Is the CCSD density matrix that of any state? Trans-1,2-dichloroethylene (ClCHCHCl) with its Cl1–C1–C2–Cl2 dihedral at 90°, (10e, 9o)

The model geometry is planar C2h, with these bond lengths in Å: C1–Cl1, C2–Cl2 1.71; C1–C2 1.32; C1–H1, C2–H2 1.08. Angles: Cl1–C1–C2 121°, H1–C1–C2 124°. Dihedral: Cl1–C1–C2–Cl2 180°. From there the two halves turn rigidly about C1–C2, until the dihedral Cl1–C1–C2–Cl2 is 90°. H is the Coulomb Hamiltonian of 10 electrons in the 9 natural orbitals of a ¹A CASSCF/6-31G solution, with 19 inner orbitals (10 a, 9 b) kept full. This finite model is defined by its integrals in double precision, and its lower bounds say nothing about the continuum.

Orbitals (C2 labels; main atomic weights):
1 (b): π(C–Cl); Cl 3p 90%, C 2p 8%
2 (a): σ(C1–C2); C 2p 67%, C 2s 31%
3 (a): σ(C–Cl); Cl 3p 58%, C 2p 32%
4 (b): σ(C–Cl); Cl 3p 55%, C 2p 33%
5 (a): nonbonding; C 2p 84%, Cl 3p 12%
6 (b): mixed; C 2p 83%, Cl 3p 13%
7 (b): σ*(C–Cl, C–C); Cl 3p 34%, C 2p 32%, C 2s 27%
8 (a): σ*(C–Cl); C 2p 45%, Cl 3p 33%
9 (b): σ*(C1–C2); C 2p 64%, C 2s 31%

The determinant Φ with occupations |222220000⟩ lies at −995.5651 hartree. E is H's lowest singlet eigenvalue, in millihartree (mEh) from there, and −E will be called the correlation energy. Which positivity conditions do the CCSD moments break, and does that take the CCSD energy below E?

Energy bounds are rounded outwards (lower ones down, upper ones up), and the Hartree–Fock, MP2, CCSD and CCSD(T) energies towards E. The bounds' gaps, and the percentages that follow, come from the printed numbers.

⟨H⟩ is linear in the one- and two-electron density matrices (the moments), so its minimum under conditions that every state obeys is a lower bound, here certified in interval arithmetic. The minimizing moments are called the optimum. With annihilators a, occupations n = a†a and their total N, ⟨B†B⟩ ≥ 0 for any linear combination B of monomials aa (D), a†a† (Q) or a†a (G). For aaa (T1) or a†aa (T2), the three-electron terms cancel in ⟨B†B + BB†⟩ ≥ 0. The moments are spin-invariant, and obey the sum rules ⟨X(N − 10)⟩ = ⟨XS_z⟩ = 0 for X = 1 or a†a.

Full CI (2,676 ¹A functions) gives a state Ψ with the leading weights |222220000⟩ 0.500, |222202000⟩ 0.447, |222111010⟩ 0.0071, |221211100⟩ 0.0065, |221120110⟩ 0.0044, |221102110⟩ 0.0041. Ψ proves E ≤ −167.558 and is numerically exact, so a lower bound's gap to that is its own slack. MP2, CCSD (iterated from the CISD amplitudes) and CCSD(T) are floating-point values for the same H, on the restricted Hartree–Fock solution that Φ relaxes to. Its HOMO–LUMO gap is 0.30 hartree. In mEh from Φ, it lies at −5.621, MP2 at −93.182, CCSD at −162.940 and CCSD(T) at −169.854.

The CCSD moments are symmetrized matrix elements between its left (Λ) and right states. They obey the sum rules and give its energy, but since the two states differ, squares need not be positive. Like the optima, they are uncertified. In this selection, n with no arrow counts both spins, and S is an orbital's spin.
rounded mean of | Ψ | CCSD | DQG+T1+T2 | DQG
n₁ | 1.995 | 1.998 | 1.995 | 1.992
n₂ | 1.983 | 1.984 | 1.983 | 1.978
n₃ | 1.968 | 1.969 | 1.968 | 1.963
n₄ | 1.967 | 1.968 | 1.967 | 1.962
n₅ | 1.056 | 1.086 | 1.056 | 1.055
n₆ | 0.947 | 0.915 | 0.948 | 0.945
n₇ | 0.035 | 0.034 | 0.035 | 0.043
n₈ | 0.032 | 0.032 | 0.033 | 0.042
n₉ | 0.015 | 0.014 | 0.015 | 0.020
a†₆↑a†₆↓a₅↓a₅↑ | −0.485 | −0.486 | −0.486 | −0.486
a†₉↑a†₉↓a₂↓a₂↑ | −0.052 | −0.053 | −0.053 | −0.067
a†₇↑a†₇↓a₄↓a₄↑ | −0.048 | −0.047 | −0.049 | −0.055
S₃·S₄ | −0.007 | −0.007 | −0.007 | −0.009
S₇·S₈ | −0.007 | −0.006 | −0.007 | −0.005

An eigenvalue is the least value of a condition's mean square over B with coefficients of norm 1. For the CCSD moments:
condition | eigenvalue | its operator B
D | −0.00094 | 0.52 a₇↓a₆↑ − 0.52 a₇↑a₆↓ − 0.46 a₈↓a₈↑ − 0.41 a₇↓a₇↑ − 0.14 a₉↓a₉↑ + …
Q | −0.0015 | 0.60 a†₅↑a†₅↓ + 0.55 a†₆↑a†₆↓ − 0.26 a†₄↑a†₄↓ − 0.23 a†₃↑a†₃↓ + 0.22 a†₃↑a†₅↓ + …
G | −0.0022 | 0.59 a†₃↑a₇↓ − 0.59 a†₄↑a₈↓ − 0.34 a†₅↑a₆↓ − 0.31 a†₂↑a₉↓ + 0.20 a†₆↑a₅↓ + …
T1 | −0.0023 | 0.46 a₇↑a₅↓a₅↑ + 0.43 a₇↑a₆↓a₆↑ + 0.40 a₇↑a₆↓a₁↑ + 0.35 a₆↓a₆↑a₄↑ + 0.31 a₅↓a₅↑a₄↑ + …
T2 | −0.010 | 0.58 a†₅↓a₆↓a₆↑ − 0.41 n₆↓a₅↑ − 0.41 n₆↑a₅↑ + 0.34 n₅↓a₅↑ − 0.16 n₇↑a₅↑ + …

CCSD violates D, for example on orbitals 5 [nonbonding] and 6 [mixed]. Take B₁ = a₅↓a₅↑ and B₂ = a₆↓a₆↑.
rounded mean of | Ψ | CCSD
B₁†B₁ = n₅↑n₅↓ | 0.51704 | 0.53045
B₂†B₂ = n₆↑n₆↓ | 0.46214 | 0.44447
B₁†B₂ = a†₅↑a†₅↓a₆↓a₆↑ | −0.48549 | −0.48573
In the last column the cross term's size exceeds the Cauchy–Schwarz limit √(0.53045×0.44447) = 0.48556. For B = 10B₁ + 11B₂, ⟨B†B⟩ = 100×0.53045 + 121×0.44447 − 220×0.48573 = −0.03473, against 0.81514 in Ψ.

CCSD violates Q, for example on orbitals 5 [nonbonding] and 6 [mixed]. Take B₁ = a†₆↑a†₆↓ and B₂ = a†₅↑a†₅↓.
rounded mean of | Ψ | CCSD
B₁†B₁ = (1−n₆↑)(1−n₆↓) = 1 − n₆↑ − n₆↓ + n₆↑n₆↓ | 0.5148 | 0.5290
B₂†B₂ = (1−n₅↑)(1−n₅↓) = 1 − n₅↑ − n₅↓ + n₅↑n₅↓ | 0.4607 | 0.4445
B₁†B₂ = a₆↓a₆↑a†₅↑a†₅↓ = a†₅↑a†₅↓a₆↓a₆↑ | −0.4855 | −0.4857
In the last column the cross term's size exceeds the Cauchy–Schwarz limit √(0.5290×0.4445) = 0.4849. For B = 8B₁ + 9B₂, ⟨B†B⟩ = 64×0.5290 + 81×0.4445 − 144×0.4857 = −0.0803, against 0.3519 in Ψ.

CCSD violates G, for example on orbitals 4 [σ(C–Cl)], 5 [nonbonding], 6 [mixed] and 8 [σ*(C–Cl)]. Take B₁ = a†₆↑a₄↑, B₂ = a†₆↓a₄↓ and B₃ = a†₅↑a₈↑.
rounded mean of | Ψ | CCSD
B₁†B₁ = n₄↑(1−n₆↑) = n₄↑ − n₄↑n₆↑ | 0.51961 | 0.53081
B₂†B₂ = n₄↓(1−n₆↓) = n₄↓ − n₄↓n₆↓ | 0.51961 | 0.53081
B₃†B₃ = (1−n₅↑)n₈↑ = n₈↑ − n₅↑n₈↑ | 0.00915 | 0.00425
B₁†B₂ = a†₄↑a₆↑a†₆↓a₄↓ = −a†₄↑a†₆↓a₆↑a₄↓ | 0.00253 | 0.00314
B₁†B₃ = a†₄↑a₆↑a†₅↑a₈↑ = a†₄↑a†₅↑a₈↑a₆↑ | 0.01777 | 0.02134
B₂†B₃ = a†₄↓a₆↓a†₅↑a₈↑ = a†₄↓a†₅↑a₈↑a₆↓ | 0.03863 | 0.04334
For B = B₁ + 2B₂ − 23B₃, the last column gives ⟨B†B⟩ = 0.53081 + 4×0.53081 + 529×0.00425 + 4×0.00314 − 46×0.02134 − 92×0.04334 = −0.05406, against 3.07714 in Ψ.

CCSD violates T1, for example on orbitals 1 [π(C–Cl)], 5 [nonbonding] and 6 [mixed]. Take B₁ = a₅↓a₅↑a₁↑ and B₂ = a₆↓a₆↑a₁↑ (braces are anticommutators).
rounded mean of | Ψ | CCSD
{B₁†, B₁} = n₁↑n₅↑n₅↓ + (1−n₁↑)(1−n₅↑)(1−n₅↓) = 1 − n₁↑ − n₅↑ − n₅↓ + n₁↑n₅↑ + n₁↑n₅↓ + n₅↑n₅↓ | 0.5159 | 0.5296
{B₂†, B₂} = n₁↑n₆↑n₆↓ + (1−n₁↑)(1−n₆↑)(1−n₆↓) | 0.4613 | 0.4445
{B₁†, B₂} = [n₁↑ + (1−n₁↑)]a†₅↑a†₅↓a₆↓a₆↑ = a†₅↑a†₅↓a₆↓a₆↑ | −0.4855 | −0.4857
In the last column the cross term's size exceeds the Cauchy–Schwarz limit √(0.5296×0.4445) = 0.4852. For B = 9B₁ + 10B₂, ⟨B†B + BB†⟩ = 81×0.5296 + 100×0.4445 − 180×0.4857 = −0.0784, against 0.5279 in Ψ.

CCSD violates T2, for example on orbitals 3 [σ(C–Cl)], 5 [nonbonding] and 6 [mixed]. Take B₁ = n₃↑a₅↑, B₂ = a†₅↓a₆↓a₆↑, B₃ = n₆↑a₅↑ and B₄ = n₆↓a₅↑, with {B₁†, B₂} = 0.
rounded mean of | Ψ | CCSD
{B₁†, B₁} = n₃↑n₅↑ + n₃↑(1−n₅↑) = n₃↑ | 0.9841 | 0.9845
{B₂†, B₂} = (1−n₅↓)n₆↑n₆↓ + n₅↓(1−n₆↑)(1−n₆↓) | 0.9745 | 0.9725
{B₃†, B₃} = n₅↑n₆↑ + (1−n₅↑)n₆↑ | 0.4737 | 0.4577
{B₄†, B₄} = n₅↑n₆↓ + (1−n₅↑)n₆↓ | 0.4737 | 0.4577
{B₁†, B₃} = n₃↑n₅↑n₆↑ + n₃↑(1−n₅↑)n₆↑ = n₃↑n₆↑ | 0.4644 | 0.4535
{B₁†, B₄} = n₃↑n₅↑n₆↓ + n₃↑(1−n₅↑)n₆↓ = n₃↑n₆↓ | 0.4666 | 0.4566
{B₂†, B₃} = a†₆↑a₆↑a₅↑a†₆↑a†₆↓a₅↓ = −a†₆↑a†₆↓a₅↓a₅↑ | 0.4855 | 0.4857
{B₂†, B₄} = a†₆↓a₆↓a₅↑a†₆↑a†₆↓a₅↓ = −a†₆↑a†₆↓a₅↓a₅↑ | 0.4855 | 0.4857
{B₃†, B₄} = n₅↑n₆↑n₆↓ + (1−n₅↑)n₆↑n₆↓ = n₆↑n₆↓ | 0.4621 | 0.4445
For B = 8B₁ + 9B₂ − 8B₃ − 10B₄, the last column gives ⟨B†B + BB†⟩ = 64×0.9845 + 81×0.9725 + 64×0.4577 + 100×0.4577 − 128×0.4535 − 160×0.4566 − 144×0.4857 − 180×0.4857 + 160×0.4445 = −0.5075, against 2.1385 in Ψ.

The lower bounds L are:
conditions | L | gap over −E | seconds
DQ | −910.993 | 444% | 0.4
DQG | −187.297 | 12% | 0.6
DQG+T1 | −175.087 | 4.5% | 1.2
DQG+T1+T2 | −168.296 | 0.44% | 12
Each comes with an identity ⟨H⟩ − L = a sum of squares, which holds for any moments that obey the sum rules. Split by condition, the certificates found give, in mEh:
certificate | moments | D | Q | G | T1 | T2 | rounding | ⟨H⟩ − L
DQ | Ψ | 131.371 | 612.063 | – | – | – | 0.001 | 743.435
DQ | CCSD | 131.032 | 617.022 | – | – | – | −0.001 | 748.053
DQG | Ψ | 1.681 | 2.945 | 15.112 | – | – | 0.001 | 19.739
DQG | CCSD | 1.703 | 3.398 | 19.256 | – | – | 0.000 | 24.357
DQG+T1 | Ψ | 0.112 | 0.347 | 2.463 | 4.606 | – | 0.001 | 7.529
DQG+T1 | CCSD | 0.086 | 0.629 | 6.241 | 5.191 | – | 0.000 | 12.147
DQG+T1+T2 | Ψ | 0.005 | 0.008 | 0.110 | 0.019 | 0.595 | 0.001 | 0.738
DQG+T1+T2 | CCSD | −0.012 | 0.092 | 1.010 | 0.024 | 4.242 | 0.000 | 5.356

CCSD is at least 4.618 mEh above E (about 2.8% of −E), although no state has its moments. Only DQG+T1+T2 shows that CCSD(T) is below E, and puts it at least 1.558 mEh below (about 0.93% of −E). MP2 is at least 74.376 mEh above E (about 44% of −E).